Anticommuting sets for eight Majorana fermions with eight couplings

The γᵢ are Hermitian, with γᵢγⱼ + γⱼγᵢ = 2δᵢⱼ, and act on 16 states, of both fermion parities. A string is a Hermitian product such as iγ₁γ₂, and squares to 1. Enclose the lowest eigenvalue E₀ of
  (a) H = −2iγ₃γ₈ − iγ₄γ₅ − 2iγ₆γ₈ + γ₁γ₂γ₆γ₈ + 2γ₁γ₂γ₇γ₈ − γ₁γ₅γ₆γ₇ − γ₂γ₅γ₇γ₈ − 2γ₄γ₅γ₇γ₈
  (b) H = −3iγ₃γ₈ + iγ₄γ₅ + 2iγ₆γ₈ − 3γ₁γ₂γ₆γ₈ − 2γ₁γ₂γ₇γ₈ + 2γ₁γ₅γ₆γ₇ − γ₂γ₅γ₇γ₈ + 2γ₄γ₅γ₇γ₈

Bounds are rounded outwards (lower ones down, upper ones up). Percentages come from the rounded numbers as printed.

(a) Giving each term its own lowest eigenvalue, E₀ ≥ −12. These terms anticommute:
  iγ₃γ₈ with iγ₆γ₈, γ₁γ₂γ₆γ₈, γ₁γ₂γ₇γ₈, γ₂γ₅γ₇γ₈, γ₄γ₅γ₇γ₈
  iγ₄γ₅ with γ₁γ₅γ₆γ₇, γ₂γ₅γ₇γ₈
  iγ₆γ₈ with γ₁γ₂γ₇γ₈, γ₁γ₅γ₆γ₇, γ₂γ₅γ₇γ₈, γ₄γ₅γ₇γ₈
  γ₁γ₂γ₆γ₈ with γ₁γ₂γ₇γ₈, γ₄γ₅γ₇γ₈
  γ₁γ₂γ₇γ₈ with γ₂γ₅γ₇γ₈
  γ₂γ₅γ₇γ₈ with γ₄γ₅γ₇γ₈
A sum Σ aP of mutually anticommuting strings squares to Σ a², so it is at least −√(Σ a²). Splitting the terms into such groups,
  −iγ₄γ₅ − γ₁γ₅γ₆γ₇ ≥ −√(1 + 1) = −√2
  −2iγ₃γ₈ − 2iγ₆γ₈ + 2γ₁γ₂γ₇γ₈ − γ₂γ₅γ₇γ₈ ≥ −√(4 + 4 + 4 + 1) = −√13
  γ₁γ₂γ₆γ₈ − 2γ₄γ₅γ₇γ₈ ≥ −√(1 + 4) = −√5
and E₀ ≥ −√2 − √5 − √13 ≥ −7.2559.

Putting a = ⟨P⟩ gives Σ⟨P⟩² ≤ 1 on any such set. These inequalities can be added with weights, even where the sets overlap. The weighted sets
  3 × {iγ₄γ₅, γ₁γ₅γ₆γ₇}
  4 × {iγ₃γ₈, γ₁γ₂γ₆γ₈, γ₁γ₂γ₇γ₈}
  2 × {iγ₃γ₈, iγ₆γ₈, γ₁γ₂γ₇γ₈, γ₂γ₅γ₇γ₈}
  6 × {iγ₃γ₈, iγ₆γ₈, γ₂γ₅γ₇γ₈, γ₄γ₅γ₇γ₈}
add up to 12⟨iγ₃γ₈⟩² + 3⟨iγ₄γ₅⟩² + 8⟨iγ₆γ₈⟩² + 4⟨γ₁γ₂γ₆γ₈⟩² + 6⟨γ₁γ₂γ₇γ₈⟩² + 3⟨γ₁γ₅γ₆γ₇⟩² + 8⟨γ₂γ₅γ₇γ₈⟩² + 6⟨γ₄γ₅γ₇γ₈⟩² ≤ 15. By Cauchy–Schwarz, with each squared coupling divided by its coefficient in that sum,
  ⟨H⟩² ≤ 15·(4/12 + 1/3 + 4/8 + 1/4 + 4/6 + 1/3 + 1/8 + 4/6) = 385/8,
so E₀ ≥ −6.9373.

For an upper bound, start from the uniform mixture with iγ₁γ₂ = iγ₇γ₈ = −1, iγ₄γ₅ = 1. With c = cos θ and s = sin θ, U = exp(iθG/2) has U†PU = cP + i·sPG if P anticommutes with G. Apply U in turn for
  G = γ₁γ₂γ₃γ₇, c₁ = 15/17, s₁ = 8/17
  G = γ₁γ₄γ₆γ₇, c₂ = 21/29, s₂ = −20/29
  G = γ₂γ₄γ₇γ₈, c₃ = 12/13, s₃ = −5/13
Only products of the fixed strings have nonzero means in the starting state, so ⟨iγ₃γ₈⟩ = s₁c₃ = 96/221, ⟨iγ₄γ₅⟩ = c₂c₃ = 252/377, ⟨iγ₆γ₈⟩ = s₂s₃ = 100/377, ⟨γ₁γ₂γ₆γ₈⟩ = 0, ⟨γ₁γ₂γ₇γ₈⟩ = −c₁c₃ = −180/221, ⟨γ₁γ₅γ₆γ₇⟩ = −s₂c₃ = 240/377, ⟨γ₂γ₅γ₇γ₈⟩ = −c₂s₃ = 105/377, ⟨γ₄γ₅γ₇γ₈⟩ = c₁c₃ = 180/221. This gives ⟨H⟩ = −2·(96/221) − 252/377 − 2·(100/377) + 2·(−180/221) − 240/377 − 105/377 − 2·(180/221) ≤ −6.2407.

Hence −6.9373 ≤ E₀ ≤ −6.2407, a gap of 11% of the trial energy's depth below the spectrum's mean (at 0). Numerically (uncertified) E₀ ≈ −6.3162, so the lower bound has 89% of the slack.

(b) Term by term, E₀ ≥ −16. Grouping the terms,
  iγ₄γ₅ + 2γ₁γ₅γ₆γ₇ ≥ −√(1 + 4) = −√5
  −3iγ₃γ₈ − 3γ₁γ₂γ₆γ₈ − 2γ₁γ₂γ₇γ₈ ≥ −√(9 + 9 + 4) = −√22
  2iγ₆γ₈ − γ₂γ₅γ₇γ₈ + 2γ₄γ₅γ₇γ₈ ≥ −√(4 + 1 + 4) = −3
and E₀ ≥ −3 − √5 − √22 ≥ −9.9265.

The weighted sets
  2 × {iγ₄γ₅, γ₁γ₅γ₆γ₇}
  1 × {iγ₆γ₈, γ₁γ₅γ₆γ₇}
  4 × {iγ₃γ₈, γ₁γ₂γ₆γ₈, γ₁γ₂γ₇γ₈}
  3 × {iγ₃γ₈, iγ₆γ₈, γ₂γ₅γ₇γ₈, γ₄γ₅γ₇γ₈}
  1 × {iγ₃γ₈, γ₁γ₂γ₆γ₈, γ₄γ₅γ₇γ₈}
add up to 8⟨iγ₃γ₈⟩² + 2⟨iγ₄γ₅⟩² + 4⟨iγ₆γ₈⟩² + 5⟨γ₁γ₂γ₆γ₈⟩² + 4⟨γ₁γ₂γ₇γ₈⟩² + 3⟨γ₁γ₅γ₆γ₇⟩² + 3⟨γ₂γ₅γ₇γ₈⟩² + 4⟨γ₄γ₅γ₇γ₈⟩² ≤ 11. By Cauchy–Schwarz,
  ⟨H⟩² ≤ 11·(9/8 + 1/2 + 4/4 + 9/5 + 4/4 + 4/3 + 1/3 + 4/4) = 10681/120,
so E₀ ≥ −9.4345.

For an upper bound, start from the uniform mixture with iγ₁γ₂ = 1, iγ₄γ₅ = iγ₆γ₈ = −1. Apply U in turn for
  G = iγ₆γ₇, c₁ = 4/5, s₁ = 3/5
  G = γ₂γ₅γ₆γ₇, c₂ = 21/29, s₂ = −20/29
  G = γ₁γ₂γ₃γ₆, c₃ = 15/17, s₃ = −8/17
Then ⟨iγ₃γ₈⟩ = −c₁s₃ = 32/85, ⟨iγ₄γ₅⟩ = −c₂ = −21/29, ⟨iγ₆γ₈⟩ = −c₁c₂c₃ = −252/493, ⟨γ₁γ₂γ₆γ₈⟩ = c₁c₃ = 12/17, ⟨γ₁γ₂γ₇γ₈⟩ = s₁ = 3/5, ⟨γ₁γ₅γ₆γ₇⟩ = s₂ = −20/29, ⟨γ₂γ₅γ₇γ₈⟩ = −c₁s₂c₃ = 240/493, ⟨γ₄γ₅γ₇γ₈⟩ = −s₁ = −3/5. This gives ⟨H⟩ = −3·(32/85) − 21/29 + 2·(−252/493) − 3·(12/17) − 2·(3/5) + 2·(−20/29) − 240/493 + 2·(−3/5) = −4565/493 ≤ −9.2596.

Hence −9.4345 ≤ E₀ ≤ −9.2596, a gap of 1.9% of the trial energy's depth below the spectrum's mean (at 0). Numerically E₀ ≈ −9.3077, so the lower bound has 72% of the slack.